Exactly solvable pieces for the spin-3/2 Heisenberg model on a partly diamond-decorated martini lattice, J = (1/3, 1, −1)

Spins 3/2 sit on the infinite martini lattice with each bond of one kind replaced by a bonded pair of sites, each joined to both its ends. Its 2D cell has ten sites (A1 to A3, B1 to B6, C), and C(0,−1) is C shifted by (0,−1) cells. Each cell's 18 bonds form three symmetry classes:
class 1, J₁ = 1/3: A1–B1, A1–B2, A1–B4, A1–B6, A2–B1, A2–B3, A2–B5, A2–B6, A3–B2, A3–B3, A3–B4, A3–B5 (making 9-site groups)
class 2, J₂ = 1: B1–B6, B2–B4, B3–B5 (making dimers)
class 3, J₃ = −1: A1–C(0,−1), A2–C, A3–C(−1,0) (original bonds, making three-arm stars)
H = Σ J Sᵢ·Sⱼ counts each bond once, with ħ = 1. Bound the ground-state energy per site, e.

Decimal bounds are rounded outwards (lower ones down, upper ones up). Gaps and percentages come from the printed numbers.

Let cₖ be the mean of ⟨S·S⟩ over class k. The classes have 6/5, 3/10 and 3/10 bonds per site, so e = (2/5)c₁ + (3/10)c₂ − (3/10)c₃. An operator inequality on a small piece, averaged over its symmetry copies, constrains c₁, c₂ and c₃ in any state. Minimizing e under such constraints gives a lower bound. A piece's sites are numbered as listed, and a sum of spins shares its letter with its quantum number.

Single bonds allow −15/4 ≤ c₁, c₂, c₃ ≤ 9/4, so e ≥ −33/10, with the optimum c = (−15/4, −15/4, 9/4).

Stars.
(a) On the two-arm star {B1, A1, B6}, K = S₂+S₃ and T = S₁+K give S₁·K = (1/2)T(T+1) − (1/2)K(K+1) − 15/8, with minimum −6 at (K, T) = (3, 3/2) (next −9/2 at (2, 1/2), then −7/2 at (3, 5/2)). Its bonds 1–2 (class 1) and 1–3 (class 2) give c₁ + c₂ ≥ −6, which the last optimum's −15/2 violates.
(b) On the three-arm star {B1, A1, A2, B6}, K = S₂+S₃+S₄ and T = S₁+K give S₁·K = (1/2)T(T+1) − (1/2)K(K+1) − 15/8, with minimum −33/4 at (K, T) = (9/2, 3) (next −27/4 at (7/2, 2), then −21/4 at (5/2, 1)). Its bonds 1–2, 1–3 (class 1) and 1–4 (class 2) give 2c₁ + c₂ ≥ −33/4, which the last optimum's −45/4 violates.
By c₃ ≤ 9/4, (a) and (b), e = (3/10)(−c₃) + (1/5)(c₁ + c₂) + (1/10)(2c₁ + c₂) ≥ −27/40 − 6/5 − 33/40 = −27/10, now at c = (−9/4, −15/4, 9/4).

Simplices.
(c) On the triangle {A2, B1, B6}, T = S₁+S₂+S₃ gives S₁·S₂ + S₁·S₃ + S₂·S₃ = (1/2)T(T+1) − 45/8, with minimum −21/4 at T = 1/2 (next −15/4 at 3/2, then −5/4 at 5/2). Its bonds 1–2, 1–3 (class 1) and 2–3 (class 2) give 2c₁ + c₂ ≥ −21/4, which the last optimum's −33/4 violates.
By c₂ ≥ −15/4, c₃ ≤ 9/4 and (c), e = (1/10)c₂ + (3/10)(−c₃) + (1/5)(2c₁ + c₂) ≥ −3/8 − 27/40 − 21/20 = −21/10, now at c = (−3/4, −15/4, 9/4).

Complete multipartite pieces gain nothing, as c = (−3/4, −15/4, 9/4) still satisfies the one inequality kept for these pieces: 4c₁ ≥ −12, from equal weights on the square {A1, A2, B1, B6} (opposite corners first).

Pieces with weighted inner bonds.
(d) On the braced square {A1, A2, B1, B6}, K = S₁+S₂, L = S₃+S₄ and T = K+L give K·L + 2S₃·S₄ = (1/2)T(T+1) + (1/2)L(L+1) − (1/2)K(K+1) − 15/2, with minimum −19/2 at (K, L, T) = (3, 1, 2) and (3, 2, 1) (next −17/2 at (2, 1, 1)). Its bonds 1–3, 1–4, 2–3, 2–4 (class 1) and 3–4 (class 2), counted with their weights, give 4c₁ + 2c₂ ≥ −19/2, which the last optimum's −21/2 violates.
(e) On the braced square {A1, A2, B1, B6}, K = S₁+S₂, L = S₃+S₄ and T = K+L give K·L + 4S₃·S₄ = (1/2)T(T+1) + (3/2)L(L+1) − (1/2)K(K+1) − 15, with minimum −15 at (K, L, T) = (0, 0, 0), (1, 0, 1), (2, 0, 2), (3, 0, 3) and (3, 1, 2) (next −14 at (2, 1, 1)). Its bonds 1–3, 1–4, 2–3, 2–4 (class 1) and 3–4 (class 2), counted with their weights, give 4c₁ + 4c₂ ≥ −15, which the last optimum's −18 violates.
By c₃ ≤ 9/4, (d) and (e), e = (3/10)(−c₃) + (1/20)(4c₁ + 2c₂) + (1/20)(4c₁ + 4c₂) ≥ −27/40 − 19/40 − 3/4 = −19/10, now at c = (−1, −11/4, 9/4).

Trial states give upper bounds.
Point the spins in a plane, with A1 at 0°, A2 at 0°, A3 at 5°, B1 at 250°, B2 at 110°, B3 at 115°, B4 at 250°, B5 at 255°, B6 at 110°, C at 0°, and turn them by 355° and 0° per cell along the two axes. Then c₁ = (3/8)cos 105° + (3/2)cos 110° + (3/8)cos 115°, c₂ = (9/4)cos 140° and c₃ = (9/4)cos 0°, so e ≤ −1.4995.
Or isolate the three-arm star {C(0,−1), A1, A2(0,−1), A3(1,−1)} and the bonds {B1, B6}, {B2, B4} and {B3, B5}, repeated in every cell. Rotation-averaged ground states make all other bonds vanish. On {C(0,−1), A1, A2(0,−1), A3(1,−1)}, K = S₂+S₃+S₄ and T = S₁+K give −S₁·K = −(1/2)T(T+1) + (1/2)K(K+1) + 15/8, with minimum −27/4 at (K, T) = (9/2, 6). So e ≤ (−27/4 − 3 × 15/4)/10 = −9/5 = −1.8.

Each row keeps the pieces above it, except in the last column. Gaps run from the exact fractions above to the −9/5 of the product of pieces, relative to its magnitude.
pieces added | inequalities kept for these pieces (the strongest for each left side) | e ≥ | gap | e ≥ from these and single bonds
single bonds | 6 | −3.3000 | 83% | −3.3000
stars | 8 | −2.7000 | 50% | −2.7000
simplices | 1 | −2.1000 | 17% | −2.1000
complete multipartite pieces | 1 | −2.1000 | 17% | −3.0000
pieces with weighted inner bonds | 44 | −1.9000 | 5.6% | −1.9000
The last column also rests on:
  for complete multipartite pieces, e = (3/10)c₂ + (3/10)(−c₃) + (1/10)(4c₁) ≥ −9/8 − 27/40 − 6/5 = −3
Of the inequalities kept in all rows together, 48 aren't printed above, as no bound in the table needs them.

So −1.9000 ≤ e ≤ −1.8000. The product of pieces, with c = (0, −15/4, 9/4), leaves slack 0 in c₃ ≤ 9/4, 2 in (d) and 0 in (e). Multiplied by 3/10, 1/20 and 1/20, that is 0%, 100% and 0% of the gap of 1/10. With e ≤ −9/5, single bonds and the lettered inequalities force −1.500 ≤ c₁ ≤ 0.000; c₂ ≤ −1.750; c₃ ≥ 1.916.

Varying J₁ alone also uses:
  8c₁ + 2c₂ ≥ −33/2, from weights 2 (1–2, 1–3, 1–4, 1–5) and 1 (2–3, 4–5) on the bow tie {A1, B1, B6, B2, B4}
  16c₁ + 6c₂ ≥ −69/2, from weights 4 (1–2, 1–3, 1–4, 1–5) and 3 (2–3, 4–5) on the bow tie {A1, B1, B6, B2, B4}
The bound is then a broken line:
J₁ | optimal c | e ≥
0 to 1/4 | (0, −15/4, 9/4) | −9/5
1/4 to 1/2 | (−1, −11/4, 9/4) | −3/2 − (6/5)J₁
1/2 to 2/3 | (−3/2, −7/4, 9/4) | −6/5 − (9/5)J₁
2/3 to 1 | (−15/8, −3/4, 9/4) | −9/10 − (9/4)J₁
1 to 2 | (−21/8, 9/4, 9/4) | −(63/20)J₁
From J₁ = 0 to 1/4 the bound equals the energy of the product of pieces, which is therefore a ground state there.